Ising model on the honeycomb lattice, with J₁, J₂ and J₄

The infinite honeycomb lattice consists of the integer points (x, y) with x − y not divisible by 3, with metric R² = x² + xy + y². Each site has a spin σ = ±1, and H = Σ J σᵢσⱼ, counting each pair once, with couplings labelled by symmetry class.

class | R² | example | pairs per site
1 | 1 | (1,0) to (0,1) | 3/2
2 | 3 | (2,0) to (0,1) | 3
4 | 7 | (−2,0) to (0,1) | 3

Bound the ground-state energy per site, E₀, for (J₁, J₂, J₄) = (−5, 4, −1), (3, 2, 1), (4, 2, −1), (2, 1, −2), (−3, 1, 1), (6, 1, −1), (−8, 1, 1) and (6, −1, −6).

With spatial averages C = ⟨σᵢσⱼ⟩, the energy per site is E = (3/2)J₁C₁ + 3J₂C₂ + 3J₄C₄. An inequality that holds in every state of a small cluster can be averaged over all the cluster's symmetry images. That makes it a linear constraint on these moments in any configuration, periodic or not. Below, a, b, c, … are the values on a cluster's sites, in order, and brackets give the classes of their pairs. Each step adds a constraint that the last optimum violates, and minimizes E again. The steps were picked from a wider search, with the final certificate known.

For (−5, 4, −1), E = −(15/2)C₁ + 12C₂ − 3C₄. Term by term, E ≥ −45/2 at the moments (C₁, C₂, C₄) = (1, −1, 1).
On the equilateral triangle a (2,0), b (0,1), c (1,2) [all pairs in class 2], ⟨(a+b+c)²⟩ = 3 + 6C₂ ≥ 1, as the sum is odd, so L₁ = 1 + 3C₂ ≥ 0. It was −2 at the last optimum; now linear programming gives E ≥ −29/2 at (1, −1/3, 1).
On the triangle a (1,0), b (2,0), c (0,1) [ab, ac in class 1; bc in 2], (b+c−a)² ≥ 1 gives L₂ = 1 − 2C₁ + C₂ ≥ 0. It was −4/3; now E ≥ −19/2 at (1/3, −1/3, 1).
On (1,0), (3,1), (0,2) [ac in 2; ab, bc in 4], (a−b+c)² ≥ 1 gives L₃ = 1 + C₂ − 2C₄ ≥ 0. It was −4/3; now E ≥ −15/2 at (1/3, −1/3, 1/3).
The certificate is E + 15/2 = (9/4)L₁ + (15/4)L₂ + (3/2)L₃, in which no term is negative. From above, a search of periodic cells suggests σ = −1 only where x − y ≡ 1, 2 mod 6 (4-site cell). Per cell 2 of 6, 8 of 12 and 4 of 12 pairs are antiparallel, which matches the optimum, so E₀ = −15/2.
Relative to the ordering energy (a uniformly random configuration’s energy minus this one’s), 15/2, the gap went 200%, 93%, 27%, 0, and dropping one constraint reopens it to 60% (L₁), 67% (L₂) or 27% (L₃). For general couplings the multipliers are (J₁ + 4J₂ + 2J₄)/4 on L₁, −3J₁/4 on L₂ and −3J₄/2 on L₃. Varying J₄ alone, the proof holds for −11/2 ≤ J₄ ≤ 0. Below −11/2 the structure is beaten by σ = +1 everywhere, with moments (1, 1, 1). Above 0 it is beaten by σ = −1 only where y ≡ 0, 1 mod 4 (8-site cell), with moments (1/3, −1/3, −1/3).

For (3, 2, 1), E = (9/2)C₁ + 6C₂ + 3C₄. With L₁ to L₃, E ≥ −19/2 at (−1, −1/3, −1).
On the sites of L₂, (a+b+c)² ≥ 1 gives L₄ = 1 + 2C₁ + C₂ ≥ 0. It was −4/3; now E ≥ −13/2 at (−1/3, −1/3, −1).
On the sites of L₃, (a+b+c)² ≥ 1 gives L₅ = 1 + C₂ + 2C₄ ≥ 0. It was −4/3; now E ≥ −9/2 at (−1/3, −1/3, −1/3).
The certificate is E + 9/2 = (3/4)L₁ + (9/4)L₄ + (3/2)L₅. Take σ = −1 only where x + y ≡ 0 mod 2 (4-site cell). Per cell 4 of 6, 8 of 12 and 8 of 12 pairs are antiparallel, which matches the optimum, so E₀ = −9/2.
Relative to the ordering energy, 9/2, the gap went 111%, 44%, 0, and dropping one constraint reopens it to 33% (L₁), 67% (L₄) or 44% (L₅). The simpler choice of σ = −1 only where x − y ≡ 2 mod 3 (2-site cell) has moments (−1, 1, −1), so the certificate's nonzero term is L₁ = 4, and it lies (3/4)·4 = 3 above the lower bound.

For (4, 2, −1), E = 6C₁ + 6C₂ − 3C₄. With L₁ to L₅, E ≥ −5 at (−1/3, −1/3, 1/3).
The certificate is E + 5 = (1/2)L₁ + (3/2)L₃ + 3L₄. Take σ = −1 only where 4x − y ≡ 1, 2, 4, 11 mod 12 (8-site cell). Per cell 8 of 12, 16 of 24 and 8 of 24 pairs are antiparallel, which matches the optimum, so E₀ = −5.
Relative to the ordering energy, 5, dropping one constraint reopens the gap to 20% (L₁), 40% (L₃) or 80% (L₄). For general couplings the multipliers are (4J₂ + 2J₄ − J₁)/4 on L₁, −3J₄/2 on L₃ and 3J₁/4 on L₄. Varying J₄ alone, the proof holds for −2 ≤ J₄ ≤ 0. Below −2 the structure is beaten by σ = −1 only where 4x − y ≡ 1, 2, 8, 10, 13, 16, 20 mod 21 (14-site √7×√7 cell), with moments (−3/7, −1/7, 3/7). Above 0 it is beaten by σ = −1 only where x + y ≡ 0 mod 2 (4-site cell), with moments (−1/3, −1/3, −1/3).

For (2, 1, −2), E = 3C₁ + 3C₂ − 6C₄. With L₁ to L₅, E ≥ −6 at (−1, 1, 1).
On (0,−1), (1,0), (2,0) [bc in 1; ab in 2; ac in 4], (b+c−a)² ≥ 1 gives L₆ = 1 + C₁ − C₂ − C₄ ≥ 0. It was −2; now E ≥ −9/2 at (−1/2, 0, 1/2).
On a (0,−1), b (1,−1), c (−1,0), d (1,0), e (2,0), f (−1,1), g (0,1), k (0,2), add these lines, whose means follow the arrows:
  4(ab + ac + cf) + 2(bd + de + fg + gk) → 20C₁
  5(af + bc) − (bg + df) − 2(dk + eg) → 4C₂
  −4(ae + bk + ck + ef) → −16C₄
  2bf + ag + cd − 4ek → 0, in a further class 3, with R² = 4
Over 2⁸ states the least sum is −16, so L₇ = 4 + 5C₁ + C₂ − 4C₄ ≥ 0. It was −1/2; now E ≥ −30/7 at (−3/7, −1/7, 3/7).
The certificate is E + 30/7 = (15/7)L₃ + (3/7)L₄ + (3/7)L₇. Take σ = −1 only where 4x − y ≡ 1, 2, 8, 10, 13, 16, 20 mod 21 (14-site √7×√7 cell). Per cell 15 of 21, 24 of 42 and 12 of 42 pairs are antiparallel, which matches the optimum, so E₀ = −30/7.
Relative to the ordering energy, 30/7, the gap went 40%, 5.0%, 0, and dropping one constraint reopens it to 59% (L₃), 2.7% (L₄) or 5.0% (L₇). As C₁ = −3/7 − (2/7)L₃ + (1/7)L₄ + (1/7)L₇, any configuration within ε of E₀ has −3/7 − (2/15)ε ≤ C₁ ≤ −3/7 + (1/3)ε.

For (−3, 1, 1), E = −(9/2)C₁ + 3C₂ + 3C₄. With L₁ to L₇, E ≥ −9/2 at (1, 1, −1).
On the sites of L₆, (a−b+c)² ≥ 1 gives L₈ = 1 − C₁ − C₂ + C₄ ≥ 0. It was −2; now E ≥ −15/4 at (1/2, 0, −1/2).
On the sites of L₇, add:
  −2(bd + de + fg + gk) − 4(ab + ac + cf) → −20C₁
  5(af + bc) − (bg + df) − 2(dk + eg) → 4C₂
  4(ae + bk + ck + ef) → 16C₄
  4ek − (ag + cd) − 2bf → 0, in class 3
Over 2⁸ states the least sum is −16, so L₉ = 4 − 5C₁ + C₂ + 4C₄ ≥ 0. It was −1/2; now E ≥ −51/14 at (3/7, −1/7, −3/7).
The certificate is E + 51/14 = (12/7)L₂ + (15/14)L₅ + (3/14)L₉. Take σ = +1 only where 4x − y ≡ 1, 2, 5, 7, 10, 11 mod 21 (14-site √7×√7 cell). Per cell 6 of 21, 24 of 42 and 30 of 42 pairs are antiparallel, which matches the optimum, so E₀ = −51/14.
Relative to the ordering energy, 51/14, the gap went 24%, 2.9%, 0, and dropping one constraint reopens it to 24% (L₂), 9.8% (L₅) or 2.9% (L₉). The simpler choice of σ = −1 only where y ≡ 0, 1 mod 4 (8-site cell) has moments (1/3, −1/3, −1/3), so the certificate's nonzero term is L₉ = 2/3, and it lies (3/14)·(2/3) = 1/7 above the lower bound.

For (6, 1, −1), E = 9C₁ + 3C₂ − 3C₄. With L₁ to L₉, E ≥ −17/3 at (−5/9, 1/9, 1/3).
The certificate is E + 17/3 = (8/3)L₄ + (1/3)L₆ + (2/3)L₇. Take σ = −1 only at (0,−1), (2,0), (−1,1), (0,1), (1,2), (1,3), with periods (3,−3), (3,3) (12-site cell). Per cell 14 of 18, 16 of 36 and 12 of 36 pairs are antiparallel, which matches the optimum, so E₀ = −17/3.
Relative to the ordering energy, 17/3, dropping one constraint reopens the gap to 59% (L₄), 5.9% (L₆) or 5.9% (L₇). For general couplings the multipliers are (5J₁ − 2J₂ + 12J₄)/6 on L₄, (2J₁ − 8J₂ + 3J₄)/3 on L₆ and (4J₂ − J₁ − 6J₄)/6 on L₇. Varying J₄ alone, the proof holds for −4/3 ≤ J₄ ≤ −1/3. Below −4/3 the structure is beaten by σ = −1 only where 4x − y ≡ 1, 2, 8, 10, 13, 16, 20 mod 21 (14-site √7×√7 cell), with moments (−3/7, −1/7, 3/7). Above −1/3 it is beaten by σ = −1 only where x − y ≡ 2 mod 3 (2-site cell), with moments (−1, 1, −1).

For (−8, 1, 1), E = −12C₁ + 3C₂ + 3C₄. With L₁ to L₉, E ≥ −22/3 at (5/9, 1/9, −1/3).
The certificate is E + 22/3 = (13/3)L₂ + (5/3)L₈ + (1/3)L₉. Take σ = −1 only where x + y ≡ 0, 1, 2 mod 6 (12-site cell). Per cell 4 of 18, 16 of 36 and 24 of 36 pairs are antiparallel, which matches the optimum, so E₀ = −22/3.
Relative to the ordering energy, 22/3, dropping one constraint reopens the gap to 64% (L₂), 23% (L₈) or 2.3% (L₉). As C₄ = −1/3 − (2/3)L₂ − (1/3)L₈ + (1/3)L₉, any configuration within ε of E₀ has −1/3 − (1/5)ε ≤ C₄ ≤ −1/3 + ε.

For (6, −1, −6), E = 9C₁ − 3C₂ − 18C₄. With L₁ to L₉, E ≥ −174/13 at (−5/13, 1/13, 7/13).
On a (3,−2), b (0,−1), c (1,−1), d (1,0), e (2,0), f (−1,1), g (0,1), k (2,1), l (0,2), add:
  2(bc + dg + ek) + cd + de + fg + gl → 10C₁
  bf + fl + kl − (bd + ce + dk) → 0, in class 2
  −2(ab + ak + be + ck + cl + ef) → −12C₄
  2ad − (bg + gk) → 0, in class 3
  2ag − (bl + fk) → 0, in a further class 5, with R² = 9
Over 2⁹ states the least sum is −10, so L₁₀ = 5 + 5C₁ − 6C₄ ≥ 0. It was −2/13; now E ≥ −40/3 at (−1/3, 1/9, 5/9).
The certificate is E + 40/3 = (13/3)L₃ + (22/3)L₆ + (1/3)L₁₀. Take σ = +1 only where x − y ≡ 1, 5 mod 9 (6-site cell). Per cell 6 of 9, 8 of 18 and 4 of 18 pairs are antiparallel, which matches the optimum, so E₀ = −40/3.
Relative to the ordering energy, 40/3, the gap went 0.38%, 0, and dropping one constraint reopens it to 26% (L₃), 44% (L₆) or 0.38% (L₁₀). The simpler choice of σ = +1 everywhere has moments (1, 1, 1), so the certificate's nonzero term is L₁₀ = 4, and it lies (1/3)·4 = 4/3 above the lower bound.

The searches whose results were kept took 0.9 s.